When does the finite-range well −r ln r first bind in four dimensions, ℓ = 0? Pointwise and averaged bounds

Take H = −∇² − g v(r) (ħ = 1, mass ½) in the continuum in four dimensions, with v(r) = −r ln r for r < 1 and v = 0 beyond. Bound states with ℓ = 0 appear at g = g₁, g₂, …. Write the radial function at zero energy as f, and bound g₁ by iterating from f₀ = 1. Compare the start 1 − r⁴/3, and the case of ℓ = 1.

Bounds are rounded outwards (lower ones down, upper ones up), and Temple's parameter ρ is rounded down. Errors and gaps come from the printed numbers.

Let h = Gf be the bounded solution of −h″ − 3h′/r = v f on r ≤ 1 with h′(1) = −2h(1), which joins on to the radial function 1/r² outside. G has a positive kernel and eigenvalues 1/gⱼ, so g₁ lies between the extremes of f/Gf for any positive f (Collatz–Wielandt). Put fₙ₊₁ = Gfₙ.

v f₀ = −r ln(r)
f₁ = 1/18 − 8r³/225 + r³ ln(r)/15
f₀/f₁ has its minimum 1/(1/18) = 18 at r = 0, and has its maximum 1/(1/50) = 50 at r = 1.
v f₁ = −r ln(r)/18 + 8r⁴ ln(r)/225 − r⁴ ln²(r)/15
f₂ = 37/16200 − 4r³/2025 + r³ ln(r)/270 + 409r⁶/1036800 − 67r⁶ ln(r)/43200 + r⁶ ln²(r)/720
f₁/f₂ has its minimum (1/18)/(37/16200) = 900/37 ≈ 24.324 at r = 0, and has its maximum (1/50)/(9/12800) = 256/9 ≈ 28.444 at r = 1. Then f₃ and f₄ are found in the same way, but not written out.

G is symmetric, so aᵢ₊ⱼ = ∫₀¹ r³ v fᵢ fⱼ dr depends only on i + j, and each aₖ/aₖ₊₁ is a Rayleigh quotient above g₁.
a₀ = 1/25 = 0.04
a₁ = 1/450 − 1/1800 − 1/3840 = 9/6400 = 0.00140625, a₀/a₁ = 256/9 ≈ 28.44444
a₂ = 37/405000 − 1/32400 − 1/69120 + 409/125452800 + 67/28749600 + 1/1756920 = 122249/2342560000 ≈ 0.00005218607, a₁/a₂ = 3294225/122249 ≈ 26.94685
a₃ ≈ 1.9540512×10⁻⁶, a₂/a₃ ≈ 26.70660
a₄ ≈ 7.3291313×10⁻⁸, a₃/a₄ ≈ 26.66143

Temple's inequality needs a number ρ ≤ g₂. Here Tr G = ∫₀¹ r v dr/2 = 1/18 ≈ 0.055556, so g₁ ≤ a₁/a₂ ≤ 26.95 gives g₂ ≥ 1/(1/18 − 1/26.95) ≥ 54.2. With ρ = 54.2, g₁ ≥ (ρaₖ₊₁ − aₖ)/(ρaₖ₊₂ − aₖ₊₁) if the numerator is positive, and k = 0 gives about 0.0362188/0.00142223. The row for fₙ gives the extremes of fₙ₋₁/fₙ, and then Temple's lower and Rayleigh's upper bound from the unrounded moments up to a₂ₙ, each pair with its relative gap.

iterate | least ratio | greatest | gap/g₁ | Temple | Rayleigh | gap/g₁
f₁ | 18.0 | 50.0 | 120% | 25.4 | 26.95 | 5.8%
f₂ | 24.3 | 28.5 | 16% | 26.617 | 26.662 | 0.17%
f₃ | 26.10 | 26.95 | 3.2% | 26.6489 | 26.65071 | 0.0068%
f₄ | 26.53 | 26.707 | 0.66% | 26.650192 | 26.650265 | 0.00027%

A validated node count gives 26.6502456 < g₁ < 26.6502457, and g₂ ≈ 130.9. Measured from the middle of that interval, the last step divided the least ratio's error by 4.6 and Rayleigh's by 24. Knowing g₂ ≥ 130 would raise Temple's bound at f₂ to 26.64977, and cut its error from 0.12% to 0.0018%.

Starting instead from f₀ = 1 − r⁴/3:
v f₀ = −r ln(r) + r⁵ ln(r)/3
f₁ = 23/441 − 8r³/225 + r³ ln(r)/15 + 16r⁷/11907 − r⁷ ln(r)/189
f₀/f₁ has its minimum 1/(23/441) = 441/23 ≈ 19.174 at r = 0, and has its maximum (2/3)/(109/6075) = 4050/109 ≈ 37.156 at r = 1.
v f₁ = −23r ln(r)/441 + 8r⁴ ln(r)/225 − r⁴ ln²(r)/15 − 16r⁸ ln(r)/11907 + r⁸ ln²(r)/189
f₂ = 64/30375 − 184r³/99225 + 23r³ ln(r)/6615 + 409r⁶/1036800 − 67r⁶ ln(r)/43200 + r⁶ ln²(r)/720 − 3671r¹⁰/857304000 + 391r¹⁰ ln(r)/14288400 − r¹⁰ ln²(r)/22680
f₁/f₂ has its minimum (23/441)/(64/30375) = 77625/3136 ≈ 24.753 at r = 0, and has its maximum (109/6075)/(3599/5598720) = 502272/17995 ≈ 27.912 at r = 1.
a₀ = 1/25 − 2/243 + 1/1521 = 33292/1026675 ≈ 0.03242701
a₁ = 131731/111974400 ≈ 0.001176439, a₀/a₁ ≈ 27.56371
a₂ ≈ 0.00004386764, a₁/a₂ ≈ 26.81791
So a₁/a₂ gives g₁ ≤ 26.82, an error of 0.64% instead of 1.1%, and f₁/f₂ lies between 24.7 and 28.0, a gap of 12% instead of 16%.

For ℓ = 1, the radial function is r f, −h″ − 5h′/r = v f with h′(1) = −4h(1), and aᵢ₊ⱼ = ∫₀¹ r⁵ v fᵢ fⱼ dr. From f₀ = 1:
v f₀ = −r ln(r)
f₁ = 1/36 − 10r³/441 + r³ ln(r)/21
f₀/f₁ has its minimum 1/(1/36) = 36 at r = 0, and has its maximum 1/(1/196) = 196 at r = 1.
v f₁ = −r ln(r)/36 + 10r⁴ ln(r)/441 − r⁴ ln²(r)/21
f₂ = 2/3969 − 5r³/7938 + r³ ln(r)/756 + 743r⁶/3969000 − 53r⁶ ln(r)/66150 + r⁶ ln²(r)/1260
f₁/f₂ has its minimum (1/36)/(2/3969) = 441/8 = 55.125 at r = 0, and has its maximum (1/196)/(3/49000) = 250/3 ≈ 83.333 at r = 1.
a₀ = 1/49 ≈ 0.02040816
a₁ = 1/1764 − 1/4410 − 1/10500 = 3/12250 ≈ 0.0002448980, a₀/a₁ = 250/3 ≈ 83.33333
a₂ = 2/194481 − 1/158760 − 1/378000 + 743/670761000 + 53/72665775 + 1/5997810 ≈ 3.343254×10⁻⁶, a₁/a₂ = 33587736/458527 ≈ 73.25138
a₃ ≈ 4.715878×10⁻⁸, a₂/a₃ ≈ 70.89356
a₄ ≈ 6.716579×10⁻¹⁰, a₃/a₄ ≈ 70.21250
Tr G² = 5/21168 ≈ 0.00023621 and g₁ ≤ a₁/a₂ ≤ 73.26 allow ρ = 141. Temple's quotient at f₂ is about (3.30613×10⁻⁶)/(4.75450×10⁻⁸), so the moments give 69.53 ≤ g₁ ≤ 70.22, while f₁/f₂ lies between 55.1 and 83.4. These gaps are 0.99% and 40% of the node count's g₁ ≈ 69.90.